One electron on the bare nuclei of C₂H₂ClFO₂ (SMILES O=C(O)C(F)Cl)

The 8 nuclei of C₂H₂ClFO₂ are fixed by this idealized Z-matrix, in bohr and degrees:
O1
C2 O1 2.3
O3 C2 2.55 O1 119
C4 C2 2.85 O1 127 O3 175
F5 C4 2.6 C2 113 O1 160
Cl6 C4 3.35 C2 110 O1 40
H7 O3 1.85 C2 105 O1 −5
H8 C4 2.05 C2 109 O1 −80
One nonrelativistic electron in ℝ³ has H = −½Δ − Σ Zᵢ/rᵢ in atomic units. We enclose the deepest levels of this ion, C₂H₂ClFO₂⁵⁵⁺.

Bounds are rounded outwards (lower ones down, upper ones up). Percentages come from the printed numbers.

Near a nucleus Z, the other 7 attract by Φ + U₁ + U₂ + …, where the multipole Uₗ has the angular mean square (Mₗrˡ)²/(2l+1), so M₁ is the field. Its 1s level should be near e = −Z²/2 − Φ. Distances are shown rounded, but all sums use them unrounded.
F5: Φ = 8/6.70 + 6/4.55 + 8/5.001 + 6/2.6 + 17/4.82 + 1/6.80 + 1/3.77 ≈ 10.363, so e ≈ −50.863. The fields, 0.89 from C4, 0.73 from Cl6, 0.32 from O3, 0.29 from C2 and 3 more, combine to M₁ = 2.08; M₂ = 0.456 and M₃ = 0.131.
Cl6: Φ = 8/5.78 + 6/5.09 + 8/7.25 + 6/3.35 + 9/4.82 + 1/8.46 + 1/4.47 ≈ 7.669, so e ≈ −152.169. The fields, 0.53 from C4, 0.39 from F5, 0.24 from O1, 0.23 from C2 and 3 more, combine to M₁ = 1.43; M₂ = 0.270 and M₃ = 0.057.

Cutting space into disjoint balls and their exterior, with Neumann conditions, lowers every level. For a nucleus alone in a ball of radius d, the slopes of hydrogen's regular s and p solutions at Zd give floors, in units of Z²: Cl (d = 0.9) has its first two levels above −0.501×289 and −0.126×289; F (d = 1.1) has its first two levels above −0.501×81 and −0.142×81; O (d = 0.6) has no level under −0.509×64; C (d = 0.7) has no level under −0.522×36; H (d = 0.5) has no level under −3.056. In Cl6's ball the others attract by at most Σ Z/(distance − 0.9) ≈ 8/4.88 + 6/4.19 + 8/6.35 + 6/2.45 + 9/3.92 + 1/7.56 + 1/3.57, which rounds up to 9.5. The exterior's potential is harmonic, so it is lowest on some ball's surface. For each ball, here are that attraction, the floors under its first two levels, and the floor under the potential on its surface.
ball | others | first | second | surface
O1 | 12.6 | −45.2 | – | −26.0
C2 | 19.0 | −37.8 | – | −27.6
O3 | 12.5 | −45.1 | – | −25.9
C4 | 19.1 | −37.9 | – | −27.7
F5 | 14.4 | −55.0 | −26.0 | −22.6
Cl6 | 9.5 | −154.3 | −46.0 | −28.4
H8 (the worst H) | 16.0 | −19.1 | – | −18.0
So at most 2 levels lie under ρ = −46, set by Cl6's second level, and the ground energy is at least −154.3, against −1568 for the united atom. The balls tried give no ρ a full hartree above the 1s levels of C and O, so those aren't enclosed.

With that count, Temple's lower bound lies about σ²/(−46 − e) under the energy of a trial function with variance σ². A plain 1s has σ² ≈ M₁²/Z² + 9M₂²/2Z⁴ + 45M₃²/Z⁶. The factor 1 + Σ Uₗ(1/(lZ²) + r/((l+1)Z)), over l ≤ L, cancels those multipoles and gains about 9M₁²/4Z⁴ + 15M₂²/2Z⁶ + 525M₃²/8Z⁸.
F5: σ² ≈ 2.08²/81 + 0.456²/1458 + 0.131²/11810 ≈ 0.054, and with every remainder bounded it is at most 0.054, costing 0.054/4.86 = 0.011. Polarizing gains 0.0015 + 2.9×10⁻⁶ + 2.6×10⁻⁸, and leaves σ² ≤ 0.00023, 1.9×10⁻⁵, 1.7×10⁻⁵ for L = 1, 2, 3.
Cl6: σ² ≈ 1.43²/289 + 0.270²/18560 + 0.057²/536390 ≈ 0.0071, and with every remainder bounded it is at most 0.0071, costing 0.0071/106 = 6.7×10⁻⁵. Polarizing gains 5.5×10⁻⁵ + 2.3×10⁻⁸ + 3.1×10⁻¹¹, and leaves σ² ≤ 4.4×10⁻⁶, 2.9×10⁻⁸, 2.2×10⁻⁸ for L = 1, 2, 3.

Lehmann's method treats the 2 functions together: if (H−λ)(H−ρ) is negative on the span of m of them, m levels lie between λ and ρ. Terms between sites are bounded by Cauchy–Schwarz. This and Ritz's upper bounds take 0.2 s of interval arithmetic. The table has each level's enclosure without polarization, its widths before rounding as L grows, and the best enclosure.
level | near | L=0 | widths at L=1, 2, 3 | best | width/Φ
1 | Cl6 | [−152.169313, −152.169245] | 4×10⁻⁸, 3×10⁻¹⁰, 2×10⁻¹⁰ | [−152.169300845, −152.169300844] | 1×10⁻⁸%
2 | F5 | [−50.875, −50.863] | 5×10⁻⁵, 3×10⁻⁶, 3×10⁻⁶ | [−50.864537, −50.864533] | 4×10⁻⁵%

To more digits F5's e is in [−50.8630405, −50.8630404], so level 2 lies between 0.00149 and 0.00150 below it. The balls' −154.3 was 1.4% too low.